Two fermions and an impurity in a one-dimensional trap

Two identical fermions A of mass 4 and an atom B of mass 3 move on a continuous line, each in a harmonic trap with ħ = ω = 1. Pairs repel by gδ(x − x′), with g(AB) = 0.5. E is the third level of even parity of the internal motion, without the centre of mass's ½.

Bounds are rounded outwards (lower ones down, upper ones up). Gaps come from the printed numbers.

In mass-scaled coordinates this is a plane oscillator, where a pair of reduced mass μ makes a δ line of strength γ = g√μ: 0.5√(12/7) = 0.65465 for AB. Each ordering fills a wedge of angle φ, with cos²φ = 2 × (12/7)/4² = 3/14 (62.425°) for AAB and cos²φ = (12/7) × (12/7)/3² = 16/49 (55.150°) for ABA. Free levels are 3, 5, 5, 7, 7, 7, 9, 9, …, and hard cores on all three pairs give 1 + 360°/62.425° in AAB, so 5 ≤ E ≤ 6.767.

In the free states with (3, 1) and (1, 3) quanta along and across AA, √π V = 2 × 0.65465 × [[0.3518, −0.0090], [−0.0090, 0.5923]] ≈ [[0.461, −0.012], [−0.012, 0.775]], with eigenvalues 0.461 and 0.775, so first order estimates 5 + 0.775/√π = 5.437.

Weinstein weakens each line by letting it act on only n Hermite modes. With G their free resolvent, each negative eigenvalue of 1/γ + G(ε) is a level lifted above ε. Take ε = 5.1 and the mode exp(−x²/2), which leaves 4.6 for the motion across. On one line G = Γ(−2.05)/2Γ(−1.55) = −2.0756. Between lines √π G = Σⱼ C(2j, j) 4⁻ʲ cos²ʲφ/(2j + 1 − ε):
AB and the other AB: −1/4.1 − (8/49)/2.1 − (96/2401)/0.1 + 0.0109/1.9 + 0.00311/3.9 + …, so the whole series gives G = −0.4033.
On the normalized difference of the AB modes, 1/γ + G = 1.5275 − 2.0756 + 0.4033 ≈ −0.14. Of three free levels under 5.1, two can stay, so E ≥ 5.1. At 5.15, 0.491 lifts zero of three, too few.

Rayleigh–Ritz with polynomials in each wedge's polar coordinates gives upper bounds. Gaps are relative to the shift from 5, about 0.378.
n | trial functions | lower | upper | gap | time
1 | hard cores | 5.10 | 6.77 | 442% | 40 ms
2 | hard cores | 5.27 | 6.77 | 397% | 50 ms
4 | 36 | 5.37790 | 5.37858 | 0.18% | 50 ms
8 | 78 | 5.37790222 | 5.37790273 | 0.00013% | 70 ms
So 5.37790222 ≤ E ≤ 5.37790273.

The same methods enclose the other low levels of this symmetry.
level | free | bounds (lower at n = 8) | all cores hard
lowest | 3 | [3.282191, 3.282192] | 1 + 180°/62.425° ≈ 3.883 in AAB
second | 5 | [5.228125, 5.228126] | 3 + 180°/62.425° ≈ 5.883 in AAB
fourth | 7 | [7.020932, 7.020933] | 1 + 360°/55.150° ≈ 7.528 in ABA
fifth | 7 | [7.198375, 7.198376] | 5 + 180°/62.425° ≈ 7.883 in AAB
sixth | 7 | [7.371333, 7.371334] | 3 + 360°/62.425° ≈ 8.767 in AAB

Scaling all couplings:
g(AB) | lower at n = 16 | upper
0.05 | 5.0430472 | 5.0430473
0.25 | 5.2023014 | 5.2023015
1 | 5.6689747 | 5.6689748
5 | 6.5019536 | 6.5019537